Is there a complete gap above band 2 of a tetragonal lattice with space group P4̄c2?

An atom in the infinite continuum has H = −∇² + V with

V = (cos x + cos y) − 2 sin x sin y sin z + 0.8 (cos x sin 2z − cos y sin 2z).

The coordinates are the phases bᵢ·r of the cell's reciprocal basis, so ∇² = ∂x² + ∂y² + 0.75∂z², with energies in units of ħ²b₁²/2m. Reciprocal vectors G = (h, j, l) have integer entries, and |G|² = h² + j² + 0.75l². Bound Δ = min E₃(k) − max E₂(k), over the whole Brillouin zone of the primitive cell.

Bounds are rounded outwards (lower ones down, upper ones up), and squared distances are rounded up. Percentages and bounds on Δ come from the printed numbers, unless marked “before rounding” or “by slope”.

Term by term V ≥ −(1×2 + 2×1 + 0.8×2) = −5.6, and subdividing the cell proves V ≥ v = −2.51.

Symmetry and time reversal leave 1/16 of the zone, a polyhedron with corners Γ = (0, 0, 0), Z = (0, 0, 1/2), X = (1/2, 0, 0), R = (1/2, 0, 1/2), M = (1/2, 1/2, 0) and A = (1/2, 1/2, 1/2), where |k|² ≤ 11/16. Plane waves up to a cutoff give upper bounds. On the rest H(k) ≥ d(G) = (|G| − |k|max)² − 2.51. If every d exceeds 0.2, subtracting Σ V|G⟩⟨G|V/(d − 0.2) over them (Schur) gives a lower matrix, whose levels below 0.2 are lower bounds at every k. Where a coarse search puts the edges, the two matrices give:

G² up to | waves | least d | E₂ at M | E₃ at X
3 | 29 | (√4 − 0.829)² − 2.51 ≈ −1.1 | ≤ −0.0032, no lower bound | ≤ 0.0607, no lower bound
5.75 | 81 | (√6.75 − 0.829)² − 2.51 ≈ 0.6 | [−0.3953, −0.1522] | [−0.2654, −0.1108]
9.75 | 147 | (√10 − 0.829)² − 2.51 ≈ 2.9 | [−0.2071, −0.1845] | [−0.1395, −0.1241]
14.75 | 277 | (√15.75 − 0.829)² − 2.51 ≈ 7.3 | [−0.19437, −0.19355] | [−0.13029, −0.12980]
20 | 455 | (√20.75 − 0.829)² − 2.51 ≈ 11.4 | [−0.194065, −0.194005] | [−0.130064, −0.130033]

With 455 waves, the symmetry points and corners show that Δ ≤ −0.13 + 0.1941 = 0.0641:

k | levels for V = 0 | lower bands, roughly | E₂ | E₃
Γ | 0, 3/4 (×2) | −0.890 | [−0.2676, −0.2675] | [−0.0963, −0.0961]
Z | 3/16 (×2), 19/16 (×8) | −0.713 | [−0.7130, −0.7129] | [0.1153, 0.1154]
X | 1/4 (×2), 1 (×4) | −0.852 | [−0.2335, −0.2334] | [−0.1301, −0.1300]
R | 7/16 (×4) | −0.675 | [−0.6746, −0.6745] | [−0.0320, −0.0318]
M | 1/2 (×4) | −0.813 | [−0.1941, −0.1940] | [−0.1249, −0.1248]
A | 11/16 (×8) | −0.635 | [−0.6353, −0.6352] | [−0.0940, −0.0938]

In between, use that H(k) − |k|² is affine in k. Cut the domain into eight cells and freeze the two lowest states of each centre. Their top Ritz value is at least E₂ and convex in k, so the corners prove E₂ ≤ −0.0756, as the worst cell keeps the better bound that the same test gave on a larger cell, from which it was cut:

corners (worst 6 cells) | top Ritz value there | bound kept from a larger cell
(1/4, 1/4, 1/4), X, M, (1/2, 1/4, 1/4) | −0.4046, −0.1266, −0.0650, −0.4230 | −0.0756 on (1/4, 1/4, 1/4), X, M, A
(1/4, 1/4, 1/4), (1/2, 1/4, 1/4), M, A | −0.3979, −0.4158, −0.0914, −0.5984 | –
(1/4, 1/4, 0), (1/2, 1/4, 0), M, (1/4, 1/4, 1/4) | −0.1868, −0.1641, −0.1035, −0.3790 | –
Γ, X, R, (1/4, 1/4, 1/4) | −0.1157, −0.1205, −0.6059, −0.4284 | –
(1/4, 1/4, 1/4), X, R, A | −0.4118, −0.1192, −0.6388, −0.5220 | –
Γ, Z, R, A | −0.1220, −0.6501, −0.5898, −0.4251 | –

For E₃, cut the domain afresh, and in each cell add to the lower matrix a large multiple of the projector on the centre's two lowest states. That has rank two, so the least eigenvalue μ is still at most E₃. For any point c, μ − |k − c|² is concave in k, so its least value at the corners bounds the whole cell. With rounded entries this gives E₃ ≥ −0.2535:

corners (worst 6 cells) | μ there | c | squared distance to c | least difference
Γ, Z, R, (1/4, 1/4, 1/4) | −0.1663, 0.0950, −0.1163, −0.0409 | (0.22, 0, 0.22) | 0.0847, 0.1072, 0.1372, 0.0641 | −0.2535
(1/4, 1/4, 1/4), X, M, A | −0.0585, −0.1416, −0.1655, −0.1358 | (0.5, 0.27, 0.21) | 0.0641, 0.1060, 0.0860, 0.1160 | −0.2518
(1/4, 1/4, 1/4), Z, R, A | −0.0332, 0.0292, −0.0931, −0.2101 | (0.37, 0.37, 0.5) | 0.0757, 0.2738, 0.1538, 0.0338 | −0.2469
(1/4, 1/4, 0), X, M, (1/4, 1/4, 1/4) | −0.0880, −0.1526, −0.1984, −0.0391 | (0.5, 0.3, 0) | 0.0650, 0.0900, 0.0400, 0.1119 | −0.2426
Γ, X, R, (1/4, 1/4, 1/4) | −0.1565, −0.1687, −0.0743, −0.0490 | (0.26, 0, 0.12) | 0.0784, 0.0684, 0.1659, 0.0753 | −0.2402
Γ, X, (1/4, 1/4, 0), (1/4, 1/4, 1/4) | −0.1218, −0.1932, −0.0876, −0.0336 | (0.32, 0, 0) | 0.1024, 0.0324, 0.0674, 0.1143 | −0.2256

Conversely, E₂ ≥ −0.194065 at M and E₃ ≤ −0.130033 at X, so Δ ≤ 0.064032. The slack is the distance to that, as a share of its size. Now bisect the worst cell repeatedly, each half keeping its parent's bound if that is better. Here the corner values and distances aren't rounded. For comparison, the last column uses only that √(E + 2.51) has slope at most 1 in k, with at least as many cells.

cells | max E₂ ≤ | min E₃ ≥ | Δ ≥ | slack | time | Δ ≥, by slope
3 + 3 | −0.0319 | −0.3843 | −0.3524 | 650% | 1.7 s | −2.5963
8 + 8 | −0.0756 | −0.2521 | −0.1765 | 376% | 7.8 s | −1.8325
40 + 40 | −0.1603 | −0.1542 | 0.0061 | 90% | 41 s | −0.9721
200 + 200 | −0.1924 | −0.1306 | 0.0618 | 3.5% | 180 s | −0.4666
800 + 800 | −0.194005 | −0.130064 | 0.063941 | 0.14% | 710 s | −0.2170

So 0.063941 ≤ Δ ≤ 0.064032, and the gap is complete. Before rounding, the cutoff's uncertainty in the two levels behind the upper bound makes up nearly all of this interval. Discarding the cells whose bounds rule them out puts the maximum within 0.28 of M and the minimum within 0.11 of X, up to symmetry, so the gap is indirect.

The same proof at other depths gives:

V scaled by | max E₂ | min E₃ | Δ
0.25 | [0.6922, 0.6923] | [0.3935, 0.3989] | [−0.2988, −0.2933]
0.5 | [0.4678, 0.4679] | [0.2851, 0.2865] | [−0.1828, −0.1813]
0.75 | [0.1677, 0.1686] | [0.1047, 0.1082] | [−0.0639, −0.0595]
1 | [−0.194065, −0.194005] | [−0.130064, −0.130033] | [0.063941, 0.064032]

The gap opens between 0.75 and 1 times this depth.